Boundary terms in a cluster bound for the extended Hubbard model on the triangular lattice at n = 1

Spin-½ electrons move on an infinite two-dimensional lattice. The bond vectors, in the lattice basis, are (1,0), (0,1), (1,1). Each site has six bonds.

  H = Σ_bonds [−t T_ij + V q_i q_j] + Σ_sites (U/2) q_i²,

with T_ij = Σ_σ (c†_iσ c_jσ + h.c.) and q_i = n_i − 1. Here t = 1, V = 2 and U = 5. There is n = 1 electron per site, and e is the ground-state energy per site.

Take the cluster 00 01 02 11 12, with sites numbered 1 to 5 in that order. Sites are named by position, so 10 is the site at (1,0). Which equalities between the means of equivalent operators raise its lower bound on e most, starting from equal weights?

Bounds are rounded outwards (lower ones down, upper ones up). Gaps and percentages come from the printed numbers.

Averaging a ground state over the lattice's symmetries keeps its energy and gives equivalent terms equal means. So if a cluster operator h has the same total coefficient, for each type of term, as one cell of H − μ Σ q_i, then e = ⟨h⟩, which is at least the lowest level λ of h over all sectors of particle number and Sᶻ. Each bound has its own best μ, and a cluster's means refer to a mixture of the lowest states of h with the right density. The cluster has the bonds 12 14 23 24 25 35 45. Equal weights give
  h = −(3/7)(T_12 + T_14 + T_23 + T_24 + T_25 + T_35 + T_45) + 0.5(q_1² + q_2² + q_3² + q_4² + q_5²) + (6/7)(q_1 q_2 + q_1 q_4 + q_2 q_3 + q_2 q_4 + q_2 q_5 + q_3 q_5 + q_4 q_5) − μ[0.2(q_1 + q_2 + q_3 + q_4 + q_5)],
and e ≥ −2.6471 at μ ≈ 0.00. The largest sector has 100 states. Some of the means that should agree are (uncertified)
  q_1² 0.452, q_2² 0.564, q_4² 0.535;
  T_12 1.039, T_14 1.112, T_24 0.585, T_45 0.874;
  q_1 q_2 −0.231, q_1 q_4 −0.273, q_2 q_4 −0.051, q_4 q_5 −0.286;
  q_1 0.175, q_2 −0.323, q_4 −0.014.

Upper bounds come from trial states. Uncorrelated sites, filled at random so as to minimize just the on-site terms, have energy 0. A Hartree–Fock state in a tripled cell (densities that differ by up to 0.98 on equivalent sites) gives e ≤ −1.1109. Separate strips holding 5/6 of the bonds, in matrix-product states of bond dimension 50, give e ≤ −0.9368. A gap is the distance from a lower bound to −1.1109, relative to the energy 1.1109 gained over the uncorrelated sites.

If operators F and G are equivalent in the lattice, a multiple of F − G may be added to h, and the best one forces ⟨F⟩ = ⟨G⟩. Below, operators are averaged over the permutations generated by (1 3)(4 5). We write S_i for the spin at i, X_ij = Σ_σ (c†_iσ c_jσ + h.c.)(n_i,−σ − ½), Y_ij = Σ_σ (c†_iσ c_jσ + h.c.)(n_i,−σ − n_j,−σ)² and S_ij = ½ c†_i σ c_j + h.c. (σ being the Pauli matrices). For the five types of operator whose means disagree most, among simple ones on up to three orbitals, imposing just the most violated relation gives
  T_14 − T_24, with mean 0.527: e ≥ −2.5904;
  q_1 − q_2, with mean 0.498: e ≥ −2.5989;
  q_2² T_14 − q_1² T_24, with mean 0.485: e ≥ −2.4863;
  Y_14 − Y_24, with mean 0.435: e ≥ −2.5938;
  X_14 − X_21, with mean 0.385: e ≥ −2.5793.
Each step below makes such trials and keeps the best, reoptimizing all coefficients. An arrow is a translation, and ~ another symmetry.
step | F | G | their sites | ⟨F⟩, ⟨G⟩ before | both after | lower bound | its rise as a share of the starting gap
1 | q_2² T_14 | q_1² T_24 | 01 00 11 ~ 00 01 11 | 0.649, 0.164 | 0.292 | −2.4863 | 10%
2 | q_2 q_4 | q_1 q_4 | 01 11 ~ 00 11 | −0.049, −0.386 | −0.128 | −2.3456 | 9.2%
3 | q_1 q_2² | q_2 q_1² | 00 01 ~ 01 00 | 0.133, −0.135 | 0.022 | −2.3035 | 2.7%
4 | q_1 T_25 | q_4 T_23 | 00 01 12 ~ 11 01 02 | 0.248, 0.083 | 0.186 | −2.2915 | 0.8%
5 | q_4 T_25 | q_2 T_45 | 11 01 12 ~ 01 11 12 | −0.089, −0.258 | −0.134 | −2.2780 | 0.9%
6 | q_4² T_23 | q_1² T_25 | 11 01 02 ~ 00 01 12 | 0.472, 0.290 | 0.391 | −2.2615 | 1.1%
7 | S_4·S_12 | S_1·S_24 | 11 00 01 ~ 00 01 11 | −0.117, −0.217 | −0.144 | −2.2386 | 1.5%
8 | X_24 | X_45 | 01 11 ~ 11 12 | 0.081, −0.021 | 0.015 | −2.2320 | 0.4%
9 | X_42 | X_12 | 11 01 ~ 00 01 | 0.069, −0.014 | 0.035 | −2.2238 | 0.5%

At step 2 the largest mismatch, 0.511 between Y_14 and Y_24, would have gained 0.0298, against 0.1407 for the one kept. Steps 1, 3, 4, 5, 6, 7, 8 and 9 bring in operators that h did not contain. Rounded to three decimals, the final certificate, at μ = 1.635, adds to h
  0.422(q_2² T_14 − q_1² T_24) + 0.702(q_2 q_4 − q_1 q_4) + 0.388(q_1 q_2² − q_2 q_1²) + 0.255(q_1 T_25 − q_4 T_23) + 0.233(q_4 T_25 − q_2 T_45) + 0.087(q_4² T_23 − q_1² T_25) + 0.371(S_4·S_12 − S_1·S_24) + 0.143(X_24 − X_45) + 0.175(X_42 − X_12).
With 0, 1, 2, … electrons the lowest levels are about 10.13, 4.26, −0.94, −1.88, −2.225, −2.224, −2.223, −1.80, −0.74, 2.28, 6.86. The proved minimum gives e ≥ −2.2253. A separate certificate, not shown, has less rounded coefficients, and its own minimum over all particle numbers gives −2.2238.

Optimizing the weights of H's terms imposes 10 relations and gives −2.2673. Whole families, with P_ij = c†_i↑ c†_i↓ c_j↓ c_j↑ + h.c. and R_kij = c†_k↑ c†_k↓ (c_i↓ c_j↑ + c_j↓ c_i↑) + h.c., add to that:
family | more relations | lower bound | share of that gap closed
+ S_k·S_ij | 8 | −2.2195 | 4.1%
+ X_ij | 7 | −2.2303 | 3.2%
+ q_k S_i·S_j | 8 | −2.2323 | 3.0%
+ q_k T_ij | 8 | −2.2354 | 2.8%
+ q_i q_j² | 7 | −2.2455 | 1.9%
+ R_kij | 8 | −2.2487 | 1.6%
+ q_k² T_ij | 8 | −2.2532 | 1.2%
+ q_k² S_i·S_j | 8 | −2.2555 | 1.0%
+ S_i·S_j | 3 | −2.2649 | 0.2%
+ P_ij | 3 | −2.2654 | 0.2%
+ Y_ij | 3 | −2.2661 | 0.1%
+ q_i² q_j² | 3 | −2.2666 | 0.1%
+ the families on up to two orbitals together | 26 | −2.2133 | 4.7%
+ the families on up to three orbitals together | 76 | −2.1509 | 10%
The first eight families' largest mismatches at the optimized weights are S_1·S_45 0.199 against S_4·S_35 0.134; X_14 0.071 against X_21 −0.032; q_1 S_4·S_5 −0.025 against q_4 S_3·S_5 −0.058; q_4 T_35 0.243 against q_1 T_45 0.115; q_2 q_1² 0.015 against q_4 q_1² −0.024; R_125 −0.109 against R_423 −0.187; q_1² T_45 0.440 against q_4² T_35 0.366; q_1² S_2·S_5 −0.027 against q_4² S_2·S_3 −0.048.
The family q_k q_i q_j, with two relations, gains next to nothing alone and has no row. The last row took 0.9 s from a warm start, and the nine chosen relations reach 85% of its gain over their starting point.

The gap 1.0400 of the best bound splits among the terms of H by the difference of their uncertified means:
term | coefficient per site | mean in the bound | in the best trial state | part of the gap
q_i² | 2.5 | 0.45764 | 0.60736 | 0.3743
T_ij | −3 | 0.84980 | 0.57809 | 0.8151
q_i q_j | 6 | −0.12426 | −0.14918 | −0.1495
These approximate parts add up to 1.0399.

Result: −2.1509 ≤ e ≤ −1.1109, a gap of 94%. The lower bound comes from adding the families on up to three orbitals together, by a separate certificate that is not shown.